Grand potential of free fermions on the simple cubic lattice with second neighbours at T = 1/2

The infinite simple cubic lattice with second neighbours has a site at each integer (r₁,r₂,r₃). Bonds join sites that differ by (1,0,0), (0,1,0), (0,0,1), (1,−1,0), (1,1,0), (1,0,−1), (1,0,1), (0,1,−1) or (0,1,1). Spinless fermions hop with the one-particle matrix h, whose elements are −1 on every bond, with site energies 1 measured from the chemical potential. With Boltzmann's constant 1, bound W = 1/2 − T ln 2 − Ω, where Ω is the grand potential per site.

Bounds are rounded outwards (lower ones down, upper ones up), and the gaps between them come from the printed numbers.

Over h's eigenvalues ε, Ω = ⟨ε⟩/2 − T⟨ln 2cosh(ε/2T)⟩. So W is the mean of g(x) = (1/2) ln cosh(√x) over the spectrum of x = h². As a sum of T ln(1 + x/ν²) over Matsubara frequencies ν, g has derivatives of alternating sign. The largest absolute row sum of h is 19, so x ≤ 361.

Summing the squares in a row of hᵏ gives the diagonal of h²ᵏ.
h²: 19×1² = 19; h⁴: 19² + 14×6² + 6×5² + 12×4² + 48×2² + 12×1² = 1411; h⁶: 6×90² + 12×78² + 65² + 8×42² + 24×36² + 6×33² + 24×27² + 36×15² + 6×13² + 24×12² + 32×6² + 72×3² + 12×1² = 209461.

For k = 0, 1, …, the moments mₖ = ⟨xᵏ⟩ begin 1, 19, 1411, 209461, 39718435, 8339226649, 1855239305701. The means of (361 − x)xᵏ begin 342, 5448, 299910, 35896986, 5999128386, 1155221514588.

A Gauss, Radau or Lobatto rule replaces the spectrum by a few weighted nodes with the same moments up to order K, fixing none, one or both ends of x's range as nodes. The others are the roots of a polynomial that is orthogonal under the weight which vanishes at those ends. The rule integrates a Hermite interpolant of g, whose remainder has one sign, so rules with a node at 0 give lower bounds and the others upper bounds.
K = 1: Lobatto gives (18/19) g(0) + (1/19) g(361), so W ≥ 0.481.
   Gauss gives g(19), so W ≤ 1.833.
K = 2: Radau gives 0.7442 g(0) + (361/1411) g(1411/19), so W ≥ 1.013.
   Radau gives 0.9911 g(908/57) + 0.008897 g(361) ≈ 1.635 + 0.081, so W ≤ 1.716.
K = 3: Lobatto gives 0.6732 g(0) + 0.3235 g(55.05) + 0.003305 g(361) ≈ 0 + 1.088 + 0.030, so W ≥ 1.118.
   Gauss, from the roots of 175x² − 30442x + 331473, gives 0.9513 g(11.67) + 0.04866 g(162.3) ≈ 1.296 + 0.293, so W ≤ 1.589.
K = 4: Radau, from the roots of x² − 230.84x + 6118.5, gives 0.5138 g(0) + 0.4618 g(30.55) + 0.02443 g(200.3) ≈ 0 + 1.116 + 0.164, so W ≥ 1.280.
   Radau, from the roots of x² − 146.0x + 1449, gives 0.9354 g(10.71) + 0.06349 g(135.3) + 0.001085 g(361) ≈ 1.2071 + 0.3472 + 0.0099, so W ≤ 1.565.

Gaps are relative to the last row's midpoint, W ≈ 1.44, and some odd K are skipped.
K | W ≥ | W ≤ | gap/W
5 | 1.313 | 1.521 | 14%
6 | 1.363 | 1.509 | 10%
7 | 1.375 | 1.485 | 7.6%
8 | 1.397 | 1.478 | 5.6%
10 | 1.415 | 1.463 | 3.3%
12 | 1.425 | 1.454 | 2.0%
14 | 1.431 | 1.449 | 1.3%
These rules and 14 exact moments took 0.3 s. The high-temperature series begins 19/4 − 1411/24 + 209461/90 − 135042679/1008 ≈ −131698, with growing terms. At K = 8, knowing only x ≤ 722 gives W ≤ 1.482, and having no ceiling W ≤ 1.485, which multiply the gap by 1.0 and 1.1.

Now reverse the hopping's sign on the (0,0,1) bonds.
h²: 19×1² = 19; h⁴: 19² + 2×10² + 6×5² + 4×4² + 60×2² + 12×1² = 1027; h⁶: 12×66² + 2×42² + 31² + 4×30² + 8×24² + 22×15² + 6×13² + 32×12² + 12×9² + 40×6² + 104×3² + 12×1² = 78901.
The moments become 1, 19, 1027, 78901, 7360291, 779506969, …, first differing at m₂. With the same K for both models, it takes K = 11 to prove that this raises Ω, by W ≤ 1.413 against the old bound, W ≥ 1.419.